Low levels of a sum of two powers, bounded by tangent power laws

In the continuum in three dimensions, H = −∇² + V(r) (ħ = 1, mass ½), with V(r) = r^(1/3) − 0.2/r. A level (n,ℓ) has n radial nodes and angular momentum ℓ. Bound (0,0), (0,1), (1,0), (0,2), (1,1), (0,3), (1,2), (2,1) and (3,0), with errors relative to each level's kinetic energy.

Bounds are rounded outwards (lower ones down, upper ones up). Errors and gaps come from the printed numbers.

Here V′ = 0.2/r² + 1/(3r^(2/3)) is positive, and V″ = −0.4/r³ − 2/(9r^(5/3)). If V is a convex function of h(r), each tangent c + a h lies below V and bounds every level from below, by min–max. Concavity gives upper bounds. Any contact radius t is valid. The tables round the best t, and give the tangent's a and c, the level in the potential a h, and the bound that results. Errors are measured from the middle of the node count's intervals, in the last table.

For h = −1/r, rV″ + 2V′ = 4/(9r^(2/3)) is positive, so V is convex in h. Then a = 0.2 + t^(4/3)/3 and c = 4t^(1/3)/3. The Coulomb levels give E ≥ c − 0.25a²/N², with N = n + ℓ + 1. This is best where t³V′ = 0.2t + t^(7/3)/3 equals 2N².
level | N | t | a | c | level of a h | lower | error
(0,0) | 1 | 1.96 | 1.0176 | 1.6686 | −0.2589 | 1.409 | 40%
(0,1) | 2 | 3.7 | 2.1076 | 2.0622 | −0.2776 | 1.784 | 23%
(1,0) | 2 | 3.7 | 2.1076 | 2.0622 | −0.2776 | 1.784 | 64%
(0,2) | 3 | 5.4 | 3.35794 | 2.33921 | −0.31322 | 2.025 | 16%
(1,1) | 3 | 5.4 | 3.35794 | 2.33921 | −0.31322 | 2.025 | 46%
(0,3) | 4 | 6.9 | 4.579 | 2.5384 | −0.3276 | 2.210 | 13%
(1,2) | 4 | 6.9 | 4.579 | 2.5384 | −0.3276 | 2.210 | 36%
(2,1) | 4 | 6.9 | 4.579 | 2.5384 | −0.3276 | 2.210 | 58%
(3,0) | 4 | 6.9 | 4.579 | 2.5384 | −0.3276 | 2.210 | 77%

For h = r², rV″ − V′ = −0.6/r² − 5/(9r^(2/3)) is negative, so V is concave in h. Then a = 0.1/t³ + 1/(6t^(5/3)) and c = 5t^(1/3)/6 − 0.3/t. The oscillator gives E ≤ c + M√a, with M = 4n + 2ℓ + 3. This is best where t³V′ = 0.2t + t^(7/3)/3 equals 0.5M².
level | M | t | a | c | level of a h | upper | error
(0,0) | 3 | 2.9 | 0.03236 | 1.0849 | 0.5397 | 1.625 | 39%
(0,1) | 5 | 4.6 | 0.01413 | 1.3207 | 0.5943 | 1.915 | 21%
(1,0) | 7 | 6.2 | 0.008385 | 1.4825 | 0.6410 | 2.124 | 43%
(0,2) | 7 | 6.2 | 0.008385 | 1.4825 | 0.6410 | 2.124 | 15%
(1,1) | 9 | 7.7 | 0.005770 | 1.6066 | 0.6836 | 2.291 | 33%
(0,3) | 9 | 7.7 | 0.005770 | 1.6066 | 0.6836 | 2.291 | 11%
(1,2) | 11 | 9.2 | 0.0042545 | 1.71354 | 0.71749 | 2.432 | 27%
(2,1) | 13 | 10.6 | 0.0033424 | 1.8023 | 0.7516 | 2.554 | 37%
(3,0) | 15 | 12 | 0.0027077 | 1.8829 | 0.7805 | 2.664 | 43%

For h = √r, rV″ + V′/2 = −0.3/r² − 1/(18r^(2/3)) is negative, so V is concave in h. Then a = 0.4/t^(3/2) + 2/(3t^(1/6)) and c = t^(1/3)/3 − 0.6/t. By scaling, E ≤ c + ε a^(4/5), where ε is a node-count bound for −∇² + √r.
level | ε | t | a | c | level of a h | upper | error
(0,0) | 1.8334 | 2.5 | 0.67344 | 0.2124 | 1.3363 | 1.549 | 11%
(0,1) | 2.3005 | 4.2 | 0.57132 | 0.3950 | 1.4700 | 1.865 | 4.2%
(1,0) | 2.5507 | 5.3 | 0.53767 | 0.4680 | 1.5526 | 2.021 | 11%
(0,2) | 2.6576 | 5.8 | 0.525996 | 0.49545 | 1.58956 | 2.0851 | 2.5%
(1,1) | 2.8544 | 6.8 | 0.50691 | 0.5433 | 1.6575 | 2.201 | 6.5%
(0,3) | 2.9545 | 7.4 | 0.497440 | 0.56848 | 1.68996 | 2.2585 | 1.7%
(1,2) | 3.1204 | 8.3 | 0.48525 | 0.6026 | 1.7498 | 2.353 | 4.8%
(2,1) | 3.2859 | 9.3 | 0.47383 | 0.6365 | 1.8078 | 2.445 | 7.1%
(3,0) | 3.4522 | 10.4 | 0.46316 | 0.6699 | 1.8650 | 2.535 | 9.0%

A validated node count gives the true levels. They are shown with the gap between the best bounds above, the uncertified kinetic energy and mean radius, and the local power 1 + rV″/V′ there:
level | E between | envelope gap | ⟨T⟩ | ⟨r⟩ | power
(0,0) | 1.5182 and 1.5183 | 51% | 0.275 | 2.65 | 0.15
(0,1) | 1.8526 and 1.8527 | 27% | 0.295 | 4.38 | 0.23
(1,0) | 1.9867 and 1.9868 | 75% | 0.316 | 5.64 | 0.26
(0,2) | 2.07721 and 2.07722 | 19% | 0.318 | 5.99 | 0.26
(1,1) | 2.1794 and 2.1795 | 53% | 0.333 | 7.20 | 0.28
(0,3) | 2.25266 and 2.25267 | 14% | 0.338 | 7.53 | 0.28
(1,2) | 2.3363 and 2.3364 | 41% | 0.350 | 8.69 | 0.29
(2,1) | 2.4193 and 2.4194 | 65% | 0.363 | 9.86 | 0.30
(3,0) | 2.5010 and 2.5011 | 86% | 0.376 | 11.0 | 0.30

Of the eight steps between these levels in order of energy, the envelopes prove (0,0) < (0,1), (1,0) < (0,2) and (1,1) < (0,3). Convexity in −1/r itself (Baumgartner–Grosse–Martin) puts (1,0) above (0,1), (1,1) above (0,2), (1,2) above (0,3), (2,1) above (1,2) and (3,0) above (2,1), in fact by 0.13, 0.10, 0.084, 0.083 and 0.082. Concavity in r² puts (1,0) below (0,2) and (1,1) below (0,3), in fact by 0.090 and 0.073.